Dicke model of 20 qubits with a diamagnetic term and a direct dipole coupling

N = 20 qubits with Pauli matrices X, Y, Z couple to an untruncated mode through q = a + a† and y = ΣXᵢ/√N. In units of a's quantum,
H = a†a + 0.5ΣZᵢ + 0.25q² + 0.5qy − 0.25y².
Enclose the ground energy E over all spin sectors, and ⟨q²⟩.

Bounds are rounded outwards (lower ones down, upper ones up), and product states' energies are rounded up. Gaps come from the printed numbers.

With |A|² = A†A, a†a = |a − a†|²/4 + q²/4 − 1/2, so the commuting coordinates x = (q, y) have the potential xᵀKx/4, with K = [2, 1; 1, −1]. The qubits' splitting is Δ = 1. If their total spin were an oscillator (Holstein–Primakoff), the squared frequencies would be the eigenvalues of diag(1, 1)(K + diag(0, 1)), so z² − 2z − 1 = 0 and z ≈ −0.414, 2.41. A negative root means that ⟨X⟩ = 0 is unstable at large N, so there is no estimate. A product state with ⟨X⟩ = 0.724, and each mode in its best Gaussian state, gives E ≤ −10.7411. Ritz's method on 1701 permutation-symmetric states about ⟨X⟩ = 0 gives E ≤ −10.8107, a gain of C ≈ 0.0696.

From below, subtract |A|²/4 for one operator A on each mode and each qubit, as if the ground state were a Gaussian in x.
For a: A = (a − a†) + 1.35q + 0.66y. Its commutator leaves (1.35 − 1)/2 = 0.175.
For a qubit: A = −icY + 1.23(X − y/√20) + (0.41q + 0.26y)/√20. Its own X has the weight 1.23 + (0.26 − 1.23)/20 = 1.1815, so c = 1/1.1815 ≈ 0.846382 makes the commutator supply 0.5Z. In the sum over the group, Σ(X − y/√N)² = N − y² and its cross terms cancel, so the group costs 20(c² + 1.23²)/4 ≤ 11.1464.
Let W's rows be the linear forms in x that end each A. What is left of K is
K + diag(0, 1.23²) − WᵀW = [0.0094, 0.0024; 0.0024, 0.0097].
That is positive semidefinite, with the nonzero pivots 0.0094, 0.0091, so E ≥ 0.175 − 11.1464 = −10.9714.

With more digits, and with parts of W left out:
restriction | lower bound | gap/C | time
no x in the mode's A (adiabatic) | −11.479 | 9.6 | 8 ms
W diagonal | −11.594 | 11 | 10 ms
no q in the qubits' A | −10.977 | 2.4 | 9 ms
no y in the mode's A | −11.389 | 8.3 | 9 ms
no restriction | −10.9442 | 1.9 | 9 ms

Re-optimized squares give H + 0.05q² ≥ −10.7979 and H − 0.05q² ≥ −11.1262. Subtracting E ≤ −10.8107 and dividing shows 0.256 ≤ ⟨q²⟩ ≤ 6.31 in the ground state, where a's vacuum has 1.

With one thing changed, and C taken afresh in each row:
change | product state's ⟨X⟩ | its energy | oscillator estimate | E | gap/C
mode–qubit couplings × 0.25 | 0 | −10.0428 | unstable | [−10.1921, −10.1828] | 0.066
× 0.5 | 0.367 | −10.069 | unstable | [−10.267, −10.243] | 0.14
× 0.75 | 0.583 | −10.260 | unstable | [−10.473, −10.398] | 0.54
× 1.5 | 0.876 | −12.827 | unstable | [−12.997, −12.860] | 4.2
× 2 | 0.941 | −16.487 | unstable | [−16.622, −16.508] | 5.4
each N × 4 | 0.74 | −43.238 | unstable | [−43.437, −43.288] | 3.0
each N × 20 | 0.744 | −216.570 | unstable | [−216.768, −216.618] | 3.1